Casimir bounds for Mn₁₂ as a polyhedron of 4 triangles, 1 quadrilateral, 2 pentagons and 2 hexagons

Sites 1, 2, 4, 5, 8, 9, 11, 12 are Mn⁴⁺ (s = 3/2); sites 3, 6, 7, 10 are Mn³⁺ (s = 2). H = Σ J Sᵢ·Sⱼ over 19 bonds (model values, cm⁻¹):
J = 40 on 1–2, 2–3, 3–4, 4–5, 4–6, 5–6, 7–8, 7–9, 8–9, 9–10, 10–11, 11–12
J = −20 on 1–5, 1–12, 2–11, 8–12
J = 4 on 3–6, 6–7, 7–10
Bound E₀, the lowest of its 4.1×10⁷ energies, by splitting H into solvable pieces.

Bounds, including those in the coupled state's steps, are rounded outwards (lower ones down, upper ones up). Gaps, the slack and its shares come from the printed numbers.

If H is a sum of pieces, E₀ is at least the sum of their lowest eigenvalues. S(A) sums the spins on the sites A, so S(A)² = Σ s(s+1) + 2Σ Sᵢ·Sⱼ. Two such spins of sizes a and b, coupled to c (written a ⊗ b → c), have S(A)·S(B) = [c(c+1) − a(a+1) − b(b+1)]/2. Images are under (1 12)(2 11)(3 10)(4 9)(5 8)(6 7).

Minimizing each bond, E₀ ≥ −4×40×(3/2)×(3/2 + 1) − 4×20×(3/2)×(3/2) − 8×40×(3/2)×(2 + 1) − 3×4×2×(2 + 1) = −2292. That would need S₆·S(3,4,5,7) = −2×6 − 2×4.5 = −21, below its minimum −16.

A star is a site with some of its neighbours. A linear program shares the couplings among stars:
  40 S₄·S(3,5,6) ≥ −40×(3/2)×(11/2 + 1) = −390; likewise S₉·S(7,8,10)
  2 S₆·S(3,5,7) ≥ −2×2×(11/2 + 1) = −26; likewise S₇·S(6,8,10)
  40 S₂·S(1,3) ≥ −40×(3/2)×(7/2 + 1) = −270; likewise S₁₁·S(10,12)
  2 S₆·S(3,5) ≥ −2×2×(7/2 + 1) = −18; likewise S₇·S(8,10)
  −20 S₁·S₅ ≥ −20×(3/2)×(3/2) = −45; likewise S₈·S₁₂
  −20 S₁·S₁₂ ≥ −20×(3/2)×(3/2) = −45
  −20 S₂·S₁₁ ≥ −20×(3/2)×(3/2) = −45
  36 S₅·S₆ ≥ −36×(3/2)×(2 + 1) = −162; likewise S₇·S₈
Pairs in several pieces get their full J: 2×2 = 4 on 3–6, 6–7; 36 + 2×2 = 40 on 5–6 (and pairs equivalent by symmetry). So E₀ ≥ −2×390 − 2×26 − 2×270 − 2×18 − 2×45 − 45 − 45 − 2×162 = −1912. No weights do better: ⟨Sᵢ·Sⱼ⟩ = −3.75 on 1–2, 11–12; 2.25 on 1–5, 1–12, 2–11, 8–12; −3 on 2–3, 4–6, 7–9, 10–11; −4.5 on 3–4, 3–6, 5–6, 7–8, 7–10, 9–10; −2.25 on 4–5, 8–9; −4 on 6–7 obeys all such inequalities at this energy. But it makes S(3,4,6)² = 15.75 + 2×(−2×4.5 − 3) = −8.25, below its minimum 0.75.

Adding triangles:
  40 S₂·S(1,3) ≥ −40×(3/2)×(7/2 + 1) = −270; likewise S₁₁·S(10,12)
  2 S(3,4,6)² ≥ 2×(1/2)×(3/2) = 1.5; likewise S(7,9,10)²
  2 S₄·S(3,5) ≥ −2×(3/2)×(7/2 + 1) = −13.5; likewise S₉·S(8,10)
  18 S(4,5,6)² ≥ 0; likewise S(7,8,9)²
  2 S₅·S(4,6) ≥ −2×(3/2)×(7/2 + 1) = −13.5; likewise S₈·S(7,9)
  2 S₆·S(5,7) ≥ −2×2×(7/2 + 1) = −18; likewise S₇·S(6,8)
  −20 S₁·S₅ ≥ −20×(3/2)×(3/2) = −45; likewise S₈·S₁₂
  −20 S₁·S₁₂ ≥ −20×(3/2)×(3/2) = −45
  −20 S₂·S₁₁ ≥ −20×(3/2)×(3/2) = −45
  34 S₃·S₄ ≥ −34×(3/2)×(2 + 1) = −153; likewise S₉·S₁₀
Pairs in several pieces get their full J: 34 + 4 + 2 = 40 on 3–4; 36 + 2×2 = 40 on 4–5, 5–6; 36 + 4 = 40 on 4–6; 2×2 = 4 on 6–7 (and pairs equivalent by symmetry). Subtract the squares' s(s+1) terms, 76×3.75 + 44×6 = 549. So E₀ ≥ −2×270 + 2×1.5 − 2×13.5 − 2×13.5 − 2×18 − 2×45 − 45 − 45 − 2×153 − 549 = −1662. Bicliques such as S(1,11)·S(2,12) gain nothing.

S(A)², S(B)² and S(A)·S(B) commute, so mixed pieces are solvable too, bonded or not:
  40 S₄·S(3,5,6) + 9 S(3,5,6)² is least at 3/2 ⊗ 5/2 → 1: 40×(−5.25) + 9×8.75 = −131.25 [2 images]
  −10 S₁·S(5,12) ≥ −10×(3/2)×3 = −45; likewise S₁₂·S(1,8)
  40 S₂·S(1,3) ≥ −40×(3/2)×(7/2 + 1) = −270; likewise S₁₁·S(10,12)
  −14 S₃·S(5,6) + 10 S(5,6)² is least at 2 ⊗ 1/2 → 5/2: −14×1 + 10×0.75 = −6.5 [2 images]
  2 S₆·S(5,7) ≥ −2×2×(7/2 + 1) = −18; likewise S₇·S(6,8)
  −10 S₁·S₅ ≥ −10×(3/2)×(3/2) = −22.5; likewise S₈·S₁₂
  −20 S₂·S₁₁ ≥ −20×(3/2)×(3/2) = −45
  −4 S₃·S₅ ≥ −4×2×(3/2) = −12; likewise S₈·S₁₀
Pairs in several pieces get their full J: −2×10 = −20 on 1–5, 1–12; 18 − 4 − 14 = 0 on 3–5; 18 − 14 = 4 on 3–6; 20 + 18 + 2 = 40 on 5–6; 2×2 = 4 on 6–7 (and pairs equivalent by symmetry). Subtract the squares' s(s+1) terms, 38×3.75 + 56×6 = 478.5. So E₀ ≥ −2×131.25 − 2×45 − 2×270 − 2×6.5 − 2×18 − 2×22.5 − 45 − 2×12 − 478.5 = −1534.

Any state's mean energy bounds E₀ from above. A collinear state with 2, 4, 6, 9, 11 down frustrates 4–6, 7–8, 7–10 and gives −6×120 − 4×90 − 4×45 − 2×16 + 16 + 2×120 = −1036. In a coupled state Sᵢ acts as gᵢS(A) (projection theorem), with g = 1 at first. Joining A to B adds the energy K times the product S(A)·S(B), where K = Σ J gᵢgⱼ over the bonds between them:
  S₅ with S₆, 3/2 ⊗ 2 → 3/2: product (3.75 − 3.75 − 6)/2 = −3, K = 40, energy −120; g scales by (3.75 − 3)/3.75 = 1/5 and 4/5.
  S₃ with S(5,6), 2 ⊗ 3/2 → 7/2: product (15.75 − 6 − 3.75)/2 = 3, K = 4×(4/5) = 3.2, energy 9.6; g scales by (6 + 3)/15.75 = 4/7 and 3/7.
  S₇ with S₈, 2 ⊗ 3/2 → 3/2: product (3.75 − 6 − 3.75)/2 = −3, K = 40, energy −120; g scales by (6 − 3)/3.75 = 4/5 and 1/5.
  S(7,8) with S₁₀, 3/2 ⊗ 2 → 7/2: product (15.75 − 3.75 − 6)/2 = 3, K = 4×(4/5) = 3.2, energy 9.6; g scales by (3.75 + 3)/15.75 = 3/7 and 4/7.
  S(3,5,6) with S₄, 7/2 ⊗ 3/2 → 2: product (6 − 15.75 − 3.75)/2 = −6.75, K = 40×(4/7) + 40×(3/35) + 40×(12/35) = 40, energy −270; g scales by (15.75 − 6.75)/6 = 3/2 and −1/2.
  S(7,8,10) with S₉, 7/2 ⊗ 3/2 → 2: product (6 − 15.75 − 3.75)/2 = −6.75, K = 40×(12/35) + 40×(3/35) + 40×(4/7) = 40, energy −270; g scales by (15.75 − 6.75)/6 = 3/2 and −1/2.
  S₁ with S(3,4,5,6), 3/2 ⊗ 2 → 7/2: product (15.75 − 3.75 − 6)/2 = 3, K = −20×(9/70) = −18/7, energy −54/7; g scales by (3.75 + 3)/15.75 = 3/7 and 4/7.
  S(1,3,4,5,6) with S₂, 7/2 ⊗ 3/2 → 2: product (6 − 15.75 − 3.75)/2 = −6.75, K = 40×(3/7) + 40×(24/49) = 1800/49, energy −12150/49; g scales by (15.75 − 6.75)/6 = 3/2 and −1/2.
  S(1…6) with S₁₂, 2 ⊗ 3/2 → 7/2: product (15.75 − 6 − 3.75)/2 = 3, K = −20×(9/14) = −90/7, energy −270/7; g scales by (6 + 3)/15.75 = 4/7 and 3/7.
  S(1…6,12) with S(7,8,9,10), 7/2 ⊗ 2 → 11/2: product (35.75 − 15.75 − 6)/2 = 7, K = 4×(432/1715)×(18/35) − 20×(9/70)×(3/7) < −0.583, energy < −4.08; g scales by (15.75 + 7)/35.75 = 7/11 and 4/11.
  S(1…10,12) with S₁₁, 11/2 ⊗ 3/2 → 4: product (20 − 35.75 − 3.75)/2 = −9.75, K = −20×(−2/11) + 40×(24/77) + 40×(3/11) = 2080/77, energy −20280/77.
So E₀ ≤ −2×120 + 2×9.6 − 2×270 − 54/7 − 12150/49 − 270/7 − 4.08 − 20280/77 < −1322.5, with S = 4.

method | certified E₀ | relative gap to −1408.6
19 bonds | ≥ −2292.0 | 63%
+ 62 stars | ≥ −1912.0 | 36%
+ 4 triangles | ≥ −1662.0 | 18%
+ 3 bicliques | ≥ −1662.0 | 18%
15 pieces as above | ≥ −1534.0 | 8.9%
best mixed pieces found on pairs, ≤ 6 connected sites, stars or bicliques (1 s) | ≥ −1504.7 | 6.8%
SDP, ⟨O†O⟩ ≥ 0 for O linear in the spins (36 moments, <0.1 s) | ≥ −1864.0 | 32%
SDP, O quadratic (1167 moments, 1 s) | ≥ −1427.1 | 1.3%
collinear | ≤ −1036.0 | 26%
coupled | ≤ −1322.5 | 6.1%
matrix-product state (80 multiplets kept, S = 3, 1 s) | ≤ −1408.6 | 0

Uncertified ⟨Sᵢ·Sⱼ⟩, averaged over images, in the matrix-product state (coupled state in brackets): −2.80 (−2.78) on 1–2, 1.66 (0.39) on 1–5, 2.02 (1.93) on 1–12, −3.62 (−3.17) on 2–3, 1.74 (1.77) on 2–11, −3.64 (−3.86) on 3–4, 0.40 (2.40) on 3–6, −1.04 (−0.58) on 4–5, −1.50 (−2.31) on 4–6, −3.12 (−3.00) on 5–6, −3.20 (0.91) on 6–7. The last split's slack, −1408.6 + 1534 = 125.4, divides among its pieces by how far their means in that state (from unrounded correlations) exceed their minima:
piece | mean | minimum | share with images
40 S₂·S(1,3) | −256.7 | −270 | 21%
−14 S₃·S(5,6) + 10 S(5,6)² | 6 | −6.5 | 20%
−10 S₁·S(5,12) | −36.8 | −45 | 13%
40 S₄·S(3,5,6) + 9 S(3,5,6)² | −124.0 | −131.25 | 12%
−10 S₁·S₅ | −16.6 | −22.5 | 9%
2 S₆·S(5,7) | −12.6 | −18 | 9%
−4 S₃·S₅ | −6.8 | −12 | 8%
−20 S₂·S₁₁ | −35 | −45 | 8%